Bound states of a network with eight attractive vertices and three leads

The wires are AB, AK, BC, CD, DE, EF, GI, HK, IJ of length 1; DF, EG, EH of length 2. Half-infinite leads start at C, F and I. A continuous ψ has the energy ∫ψ′² + Σαψ(vertex)², with α = −2 at A, B, C, E, G, H, J and K; α = 0 at D, F and I. Count the levels λ = −κ² below the continuum, and bound them.

Bounds on λ and κ are rounded outwards (lower ones down, upper ones up), and for the supersolution κ coth κℓ is rounded down and κ/sinh κℓ up. Percentages and factors come from the printed bounds, and are rounded up.

For given vertex values, named after the vertices, the least energy is approached with ψ linear on the wires and nearly constant on the leads:

5D²/2 + E² + 3F²/2 − G²/2 − H²/2 + 2I² − J² − 2AB − 2AK − 2BC − 2CD − 2DE − DF − 2EF − EG − EH − 2GI − 2HK − 2IJ
= −(J + I)² + 3(I − G/3)² − (5/6)(G + 3E/5)² + (3/2)(F − D/3 − 2E/3)² + (7/3)(D − 3C/7 − 4E/7)² − (3/7)(C + 7B/3 + 4E/3)² + (7/3)(B − 3A/7 + 4E/7)² − (3/7)(A − 4E/3 + 7K/3)² + (19/30)(E − 15H/19 − 40K/19)² − (17/19)(H + 39K/17)² + (72/17)K².

With five negative squares, there are exactly five negative levels.

Cutting every wire at its midpoint lowers all levels, and forcing ψ = 0 at a vertex's neighbours raises the lowest. Either way, each attractive vertex is left at the centre of a star, whose κ solves one equation.

vertex | cut star | pinned star
A, B, K | κ[2 tanh(κ/2)] = 2, κ ≤ 1.544 | unbound: Σ1/ℓ = 2 ≥ 2
C | κ[1 + 2 tanh(κ/2)] = 2, κ ≤ 1.028 | unbound: Σ1/ℓ = 2 ≥ 2
E | κ[2 tanh(κ/2) + 2 tanh(κ)] = 2, κ ≤ 0.888 | unbound: Σ1/ℓ = 3 ≥ 2
G, H | κ[tanh(κ/2) + tanh(κ)] = 2, κ ≤ 1.362 | κ[coth(κ) + coth(2κ)] = 2, κ ≥ 0.742
J | κ[tanh(κ/2)] = 2, κ ≤ 2.4 | κ[coth(κ)] = 2, κ ≥ 1.91

So −5.76 ≤ λ₁ ≤ −3.64.

For given vertex values, the least energy plus κ²∫ψ² is a quadratic form. Its matrix Q has the diagonal α + κ×(leads) + Σκ coth κℓ and the off-diagonals −κ/sinh κℓ. At κ = 1.98, (κ coth κℓ, κ/sinh κℓ) is (2.056, 0.558) for ℓ = 1; (1.981, 0.076) for ℓ = 2. Rounded down and applied to (1, 1, 1, 1, 1, 1, 1, 1, 2, 20, 1), Q gives

A: 2.112×1 − 0.558×(1 + 1) = 0.996
B: 2.112×1 − 0.558×(1 + 1) = 0.996
C: 4.092×1 − 0.558×(1 + 1) = 2.976
D: 6.093×1 − 0.558×(1 + 1) − 0.076×1 = 4.901
E: 6.074×1 − 0.558×(1 + 1) − 0.076×(1 + 1) = 4.806
F: 6.017×1 − 0.076×1 − 0.558×1 = 5.383
G: 2.037×1 − 0.076×1 − 0.558×2 = 0.845
H: 2.037×1 − 0.076×1 − 0.558×1 = 1.403
I: 6.092×2 − 0.558×(1 + 20) = 0.466
J: 0.056×20 − 0.558×2 = 0.004
K: 2.112×1 − 0.558×(1 + 1) = 0.996

Such a positive vector with no negative row (a supersolution) makes Q positive semidefinite, so λ₁ ≥ −3.9204. In general Q has one negative pivot for each level below −κ². Take the pivots from A to K.

At κ = 1.976 they are 2.11, 1.96, 3.92, 6.00, 6.01, 5.95, 2.03, 2.03, 5.93, 0.00081, 1.79, and at 1.975 the negative one is J's −0.00016, so −3.9046 ≤ λ₁ ≤ −3.9006.
At κ = 1.442 they are 1.23, 0.800, 2.02, 4.42, 4.01, 4.36, 1.06, 1.06, 4.17, −0.512, 0.00061, and at 1.441 the negative ones are J's −0.51 and K's −0.0058, so −2.0794 ≤ λ₂ ≤ −2.0764.
At κ = 1.107 they are 0.757, −0.134, 6.89, 3.79, 2.85, 3.33, 0.490, 0.489, 2.48, −0.893, 0.012, and at 1.106 the negative ones are B's −0.14, J's −0.90 and K's −0.0013, so −1.2255 ≤ λ₃ ≤ −1.2232.
At κ = 0.91 they are 0.524, −0.935, 2.25, 3.14, 2.20, 2.68, 0.173, 0.159, −1.36, −0.178, 0.044, and at 0.909 the negative ones are B's −0.94, I's −1.4, J's −0.20 and K's −0.46, so −0.8281 ≤ λ₄ ≤ −0.8262.
At κ = 0.565 they are 0.208, −4.11, 0.992, 2.00, 1.15, 1.15, −0.486, −0.317, 5.62, −1.06, 0.014, and at 0.564 the negative ones are B's −4.1, G's −0.49, H's −0.32, J's −1.1 and K's −0.015, so −0.3193 ≤ λ₅ ≤ −0.3180.

Against those upper bounds, κ² of the deepest cut stars overstates the binding energies by at most 48%, 15%, 95%, a factor of 2.9 and a factor of 5.9, and the supersolution, with κ set just above the numerical ground state's, overstates the first by at most 0.51%.

With R the inverse of the zero-energy form's matrix, changing one α by −1/Rᵥᵥ makes that form singular, and a level passes through zero.

vertex | α | Rᵥᵥ | the count becomes
A | −2 | 1/8 | 6 for α < −10
B | −2 | 17/72 | 6 for α < −106/17 ≈ −6.24
C | −2 | 1/8 | 6 for α < −10
D | 0 | 17/72 | 6 for α < −72/17 ≈ −4.24
E | −2 | 65/72 | 6 for α < −202/65 ≈ −3.11
F | 0 | 9/8 | 6 for α < −8/9 ≈ −0.889
G | −2 | −7/8 | 4 for α ≥ −6/7 ≈ −0.857
H | −2 | 1/8 | 6 for α < −10
I | 0 | 17/72 | 6 for α < −72/17 ≈ −4.24
J | −2 | −55/72 | 4 for α ≥ −38/55 ≈ −0.691
K | −2 | 17/72 | 6 for α < −106/17 ≈ −6.24